Certified correlations of the spin-(1, ½, ½, 1) Heisenberg chain of linked tetrahedra

Each cell n ∈ ℤ has spins aₙ, bₙ, cₙ and dₙ of lengths 1, ½, ½ and 1 (ħ = 1), and

H = Σₙ [−aₙ·bₙ − aₙ·cₙ − aₙ·dₙ − bₙ·cₙ − bₙ·dₙ − cₙ·dₙ + 0.5 dₙ·aₙ₊₁].

Bound the mean of O = dₙ·aₙ₊₁, averaged over n, in every ground state, and then other correlations.

Bounds, including those on probabilities, are rounded outwards (lower ones down, upper ones up). Widths and probabilities come from the printed bounds.

The spectrum of O runs from −2 to 1. A matrix-product state of bond dimension χ = 48 has energy at most U = −3.8625 per cell. A ground state of H is a trial state for H + tΣₙO, so if that operator's energy is at least L(t), then t⟨O⟩ ≥ L(t) − U.

For t = 1, that operator is the sum of the translates of

K = −a₂·b₂ − a₂·c₂ − a₂·d₂ − b₂·c₂ − b₂·d₂ − c₂·d₂ + 0.75 d₁·a₂ + 0.75 d₂·a₃.

The lowest sectors of K begin at −5.46301 for total spin 1, −4.945 for 2 and −4.170 for 3. So ⟨O⟩ ≥ (−5.464 + 3.8625)/1 ≥ −1.602.

For t = −0.5, take

K = −a₁·b₁ − a₁·c₁ − a₁·d₁ − b₁·c₁ − b₁·d₁ − c₁·d₁.

The cluster also holds a₂, which this operator leaves free but the sectors count. The lowest sectors of K begin at −3.25 for total spin 2, −3.25 for 3 and −3.25 for 4. So ⟨O⟩ ≤ (−3.25 + 3.8625)/(−0.5) ≤ −1.225.

Averaged over translations, any state's density matrix on the consecutive sites b₁, c₁, d₁, a₂, b₂, c₂, d₂, a₃, b₃ (written b₁…b₃) has equal marginals on its first and last five spins. Minimizing the energy over all such matrices, at round values of t picked with hindsight from the optimization below, gives:

t | L(t) | ⟨O⟩
−1 | −3.751 | ≤ −0.111
−0.5 | −3.251 | ≤ −1.223
−0.2 | −3.6476 | ≤ −1.074
0.5 | −4.650 | ≥ −1.575
1 | −5.415 | ≥ −1.553
2 | −7.032 | ≥ −1.585

With t optimized for each side, and shown rounded, the interval closes as follows. Each row rests on separate certificates, which are not printed. Widths are fractions of the operator's spectral range.

best cluster tried of each length, by L(0) | L(0) | best t (lower, upper) | ⟨O⟩ | width | time
a₁…a₂ | −3.961 | 1.13, −0.50 | −1.692 to −1.224 | 16% | 0.4 s
d₁…a₃ | −3.946 | 1.15, −0.50 | −1.600 to −1.224 | 13% | 0.3 s
c₁…a₃ | −3.946 | 1.15, −0.50 | −1.600 to −1.224 | 13% | 0.4 s
a₁…d₂ | −3.946 | 1.15, −0.50 | −1.600 to −1.224 | 13% | 2 s
b₁…b₃ | −3.925 | 0.91, −0.50 | −1.552 to −1.224 | 11% | 2 s

Without any U, b₁…b₃ allows −2 to 1; with U = −3.74999 (χ = 1), −1.639 to −0.999; with U = −3.819 (χ = 2), −1.592 to −1.137; with U = −3.85 (χ = 4), −1.565 to −1.199. Taking the best of all these bounds on each side gives −1.552 ≤ ⟨O⟩ ≤ −1.225.

The same method bounds other means. The last two columns, from the density matrix that gives L(0) and from the trial state, are uncertified.

operator | spectral range | proved on b₁…b₃ | width | at L(0) | trial state
aₙ·bₙ | 1.5 | 0.457 to 0.5 | 2.9% | 0.497 | 0.495
aₙ·dₙ | 3 | 0.900 to 1 | 3.3% | 0.985 | 0.975
bₙ·cₙ | 1 | 0.227 to 0.25 | 2.3% | 0.250 | 0.250
dₙ·aₙ₊₁ | 3 | −1.552 to −1.224 | 11% | −1.405 | −1.312
(dₙ·aₙ₊₁)² | 3 | 2.212 to 2.817 | 20% | 2.516 | 2.373
cₙ·aₙ₊₁ | 1.5 | −0.753 to −0.481 | 18% | −0.626 | −0.566
cₙ·bₙ₊₁ | 1 | −0.438 to −0.219 | 22% | −0.328 | −0.284
aₙ·aₙ₊₁ | 3 | −1.425 to −0.940 | 16% | −1.202 | −1.069
aₙ·bₙ₊₁ | 1.5 | −0.736 to −0.416 | 21% | −0.616 | −0.534

These averages over n have consequences. The spins aₙ and bₙ add up to ½ with mean probability 0.0 to 2.9%. The spins dₙ and aₙ₊₁ are entangled for at least some n, as −1.225 < −1, the limit for separable states.